Weighted clusters for the spin-1/2 ring-exchange model on a bond-depleted simple cubic lattice, J = (0.2, 0.3, 1, 1), K = −0.2

Spins 1/2 sit on an infinite simple cubic lattice with 1/6 of its bonds removed. Its 3D cell has six sites (A1, A2, B1, B2, C1, C2), and C1(1,0,0) is C1 shifted by (1,0,0) cells. Each cell's 15 bonds form four symmetry classes:
class 1, J₁ = 0.2: A1–C1, A1–C1(1,0,0), A1–C1(0,1,0), A1–C1(1,1,0), A2–C2, A2–C2(−1,0,0), A2–C2(0,1,0), A2–C2(−1,1,0) (making sheets)
class 2, J₂ = 0.3: B1–B2, B1–B2(1,0,0), B1–B2(0,1,0), B1–B2(1,1,0) (making sheets)
class 3, J₃ = 1: A1–B1, A2–B2 (making dimers)
class 4, J₄ = 1: A1–A2(0,0,−1) (making dimers)
H = Σ J Sᵢ·Sⱼ + K Σ R counts each bond once, with K = −0.2 and ħ = 1. Each cell has a term R on the rings A1–C1(0,1,0)–A1(0,1,0)–C1(1,1,0), A1–C1(1,0,0)–A1(1,0,0)–C1(1,1,0), A2–C2(−1,1,0)–A2(0,1,0)–C2(0,1,0) and A2–C2–A2(1,0,0)–C2(0,1,0). It is the cyclic permutation of the four spins plus its inverse. Bound the ground-state energy per site, e.

Bounds are rounded outwards (lower ones down, upper ones up). Gaps and percentages come from the printed numbers.

Let c₁, c₂, c₃, c₄ be the means of ⟨S·S⟩ over each class and r that of ⟨R⟩ over the rings. Then e = (4/15)c₁ + 0.2 c₂ + (1/3)c₃ + (1/6)c₄ − (2/15)r. One bond has S·S = −3/4, 1/4 at total spin 0, 1, with levels −0.15, 0.05 in class 1; −0.225, 0.075 in class 2; −0.75, 0.25 in classes 3 and 4. R lies between −2 and 2. Term by term, e ≥ −(4/3) × 0.15 − (2/3) × 0.225 − (1/2) × 0.75 − (2/3) × 0.4 > −0.9917.

Any state bounds e from above. These repeat a unit along the given cell vectors, perhaps with commuting or disjoint gates on top, so that interval arithmetic can evaluate them on the infinite lattice.
optimized unit | repeated by | e ≤
six unentangled spins | (1,0,0) (0,1,0) (0,0,1) | −0.375 + 10⁻⁶
one 16-site and one 8-site cluster | (1,2,1) (1,−1,0) (0,1,−1) | −0.4238
one 16-site and one 8-site cluster joined by six 4-site gates | (2,0,0) (1,0,1) (0,2,0) | −0.4283

For Anderson's cluster bound, spread one cell's total couplings, 1.6 for c₁, 1.2 for c₂, 2 for c₃, 1 for c₄ and −0.8 for r, over the matching terms in a cluster, to make an operator W. Averaged over its symmetry copies, ⟨W⟩ = 6e in the ground state, so e ≥ λ/6 for its lowest eigenvalue λ. The weights can be tuned, and other terms added with weights that cancel over equivalent places, since neither changes that average. These are four of 27 clusters tried with tuned weights, each the best trade-off of bound and simplicity in its size range, except III, picked as a weaker contrast:
I, A1 with its six neighbours and four further sites: A1, A2(0,0,−1), B1, C1(1,0,0), C1(0,1,0), C1, C1(1,1,0), A1(−1,0,0), A1(0,−1,0), B2(1,0,0), B2(0,1,0)
II, a class-3 bond with its nine neighbours and two further sites: A1, B1, B2, B2(1,0,0), B2(0,1,0), B2(1,1,0), C1(1,0,0), C1(0,1,0), C1, C1(1,1,0), A2(0,0,−1), A1(−1,0,0), A1(0,−1,0)
III, A1 with its six neighbours and six further sites: A1, A2(0,0,−1), B1, C1(1,0,0), C1(0,1,0), C1, C1(1,1,0), A1(−1,0,0), A1(0,−1,0), A1(1,0,0), A1(0,1,0), B2(1,0,0), B2(0,1,0)
IV, A1 with its six neighbours and nine further sites: A1, A2(0,0,−1), B1, B2(0,0,−1), C1, C1(1,0,0), C1(0,1,0), C1(1,1,0), A1(1,0,0), A1(−1,0,0), A1(0,1,0), A1(0,−1,0), B2, B2(1,0,0), B2(0,1,0), B2(1,1,0)

The table has certified lower bounds on e, with the number of free weights in brackets. The gap is from a row's best bound to the best trial state's energy, relative to 0.3950, that state's depth below the infinite-temperature energy −1/30.
cluster | sites | bonds by class | equal weights | tuned weights | added pair terms | added four-site terms | gap | seconds
I | 11 | 8+2+1+1 | −0.4931 | −0.4783 (4) | −0.4720 (13) | −0.4656 (152)* | 9.4% | 28
II | 13 | 8+4+1+1 | −0.4828 | −0.4664 (6) | −0.4607 (29) | not run | 8.2% | 2
III | 13 | 12+2+1+1 | −0.4742 | −0.4691 (3) | −0.4687 (9) | not run | 10% | 0.5
IV | 16 | 12+4+2+1 | −0.4720 | −0.4516 (2) | −0.4512 (4) | not run | 5.8% | 16
A * marks a search that stopped early. On IV, tuned weights close 47% of the gap from −0.4720 and added pair terms 0.92%.

Number the sites of IV from 1 to 16. Each row's terms share its weight evenly.
for | terms | equal weight | mean in a ground state of that W | tuned weight
c₁ | 1–5, 1–6, 1–7, 1–8 | 8/15 | 0.224 | −0.25
c₁ | 5–10, 5–12, 6–9, 6–12, 7–10, 7–11, 8–9, 8–11 | 16/15 | 0.249 | 1.85
c₂ | 3–13, 3–14, 3–15, 3–16 | 1.2 | −0.315 | 1.2
c₃ | 1–3 | 1 | −0.409 | 1.71
c₃ | 2–4 | 1 | −0.659 | 0.29
c₄ | 1–2 | 1 | −0.258 | 1
r | 1–6–9–8, 1–7–11–8, 10–5–1–7, 12–5–1–6 | −0.8 | 1.891 | −0.8
Equal weights let c₃ be −0.659 on 2–4 but −0.409 on the equivalent 1–3. Tuning gives these two terms the weights 0.29 and 1.7, and both means become −0.468 in a mixture of the tuned W's lowest states. For total Sᶻ = 4, 5, 6, 7, 8, W's lowest levels are −2.7094, −2.7094, −2.7094, −2.0647, −0.1500, and no other sector goes below the least of them. With these rounded weights, interval Cholesky factorization proves W ≥ −2.7095, so e ≥ −0.4516.

That optimum still tells apart operators that the lattice makes equivalent. Added terms equalize the set below, the best of up to four tried, using one of the two further free weights.
added terms | mean beforehand | weight
S·S on 1–13, 1–14, 1–15, 1–16 | 0.210 | −0.161
S·S on 9–14, 9–16, 10–13, 10–15, 11–15, 11–16, 12–13, 12–14 | 0.230 | 0.161
The seven earlier weights are now −0.195, 1.795, 1.2, 1.715, 0.285, 1, −0.8. With this rounding, W ≥ −2.7068, so e ≥ −0.4512, a gain of 0.0004.

So −0.4512 ≤ e ≤ −0.4283, which is 0.0533 to 0.0762 below the unentangled state's −0.375.
uncertified mean | optimum of cluster IV | best trial state | difference × coefficient in e
c₁ | 0.1643 | 0.2199 | 0.0148
c₂ | −0.2821 | −0.2340 | 0.0096
c₃ | −0.4651 | −0.4445 | 0.0069
c₄ | −0.3481 | −0.3386 | 0.0016
r | 1.6910 | 1.7672 | −0.0102
The last column adds up to 0.0227, which differs from cluster IV's gap of 0.0229 owing to rounding.

Retuning cluster II, without added terms, at other values of K gives these bounds, beside some of its uncertified means:
K | e ≥ | r
−0.8 | −1.2280 | 1.97
−0.6 | −0.9662 | 1.95
−0.4 | −0.7087 | 1.90
0 | −0.3529 | 0.04
0.2 | −0.4793 | −1.55
0.6 | −0.9494 | −1.87
Used as a trial state at another K, the original ground state has energy e + ((2/3)r)(K + 0.2), which can't be below that row's bound. Since e ≤ −0.4283, K = 0 gives r ≥ (−0.3529 + 0.4283)/(2/15) ≥ 0.565.